8 repelling beads joined by 9 springs

Classical beads a to h move in three dimensions. Each of the springs ab, ac, bc, cd, de, ef, fg, fh, gh has the energy r²/2, and each of the 28 pairs of beads adds 1/r³, r being their distance. Springs can cross. Enclose the lowest energy E₀.

Bounds are rounded outwards (lower ones down, upper ones up), the best c down, and energies in other dimensions up. Gaps come from the printed bounds.

For any w > 0, 1/r³ ≥ m(w) − wr²/2 with m = (5/2)(w/3)^(3/5), and equality at w = 3/r⁵. Giving each pair a weight w leaves Σ m(w) plus a quadratic form in the positions, with the matrix Ω = L − L(w), where L is the springs' graph Laplacian and L(w) that of the weights. So Ω ⪰ 0 proves E₀ ≥ Σ m(w).

Equal weights. The degrees are 2, 2, 3, 2, 2, 3, 2, 2, and det(λ − L) = λ(λ − 1)(λ − 3)²(λ − 4)(λ³ − 7λ² + 12λ − 2). Its lowest nonzero root, 0.18639, must cover the eigenvalue 8w of L(w), so w = 0.02329 (rounded down) and E₀ ≥ 3.79.

Paths. There are 9, 6, 5, 4, 4 pairs at graph distances D = 1, 2, 3, 4, 5. Try w = c/D⁵. By Cauchy–Schwarz a pair's r² is at most D times the sum of r² along a shortest path, so it loads each spring there by c/D⁴, shared equally among such paths. The loads, divided by c, are
cd ef: 1 + 3/16 + 3/81 + 4/256 + 4/625 = 1.2466
de: 1 + 2/16 + 5/81 + 4/256 + 4/625 = 1.2088
ac bc fg fh: 1 + 1/16 + 1/81 + 1/256 + 2/625 = 1.082
ab gh: 1
Loads up to 1 keep Ω ⪰ 0, so c ≈ 0.8022. The unrounded c gives m ≈ 1.1330, 0.1416, 0.0420, 0.0177, 0.0091 and E₀ ≥ 11.36. Testing Ω directly allows c = 0.839, for 11.67.

Free weights. E is convex in the Gram matrix of the beads, so its minimum in 7 dimensions is easy to find, and its unrounded distances give the best w, here rounded down.
pairs | D | r | w | m
ab gh | 1 | 1.239 | 1.02 | 1.30866
ac bc fg fh | 1 | 1.269 | 0.911 | 1.22286
cd ef | 1 | 1.308 | 0.782 | 1.11581
de | 1 | 1.295 | 0.823 | 1.15055
ad bd eg eh | 2 | 2.494 | 0.031 | 0.16087
ce df | 2 | 2.603 | 0.025 | 0.14139
ae be dg dh | 3 | 3.762 | 0.00397 | 0.04688
cf | 3 | 3.912 | 0.00327 | 0.04172
af bf cg ch | 4 | 5.057 | 0.000906 | 0.01932
ag ah bg bh | 5 | 6.189 | 0.00033 | 0.01054
Ω has the diagonal 0.032, 0.032, 0.366, 0.3, 0.3, 0.366, 0.032, 0.032, and exact elimination finds only the positive pivots 0.03, 0.02, 0.06, 0.06, 0.08, 0.006, 0.006. So E₀ ≥ 12.165. Weights of 14 digits (0.01 s) give 12.179320, and with the best of 150 descents in 3D,
12.179320 ≤ E₀ ≤ 12.179321.

Relative to the upper bound, the gap is 69% with equal weights, 6.7% with paths, 4.2% with the best c and under 0.0001% with free weights. The relaxed optimum spans 3 dimensions (numerically), with Σx² = 46.0, 0.768, 0.768 along its principal axes. The best energies found in 1D (14.5926) and in 2D (12.1794) obey the same bound.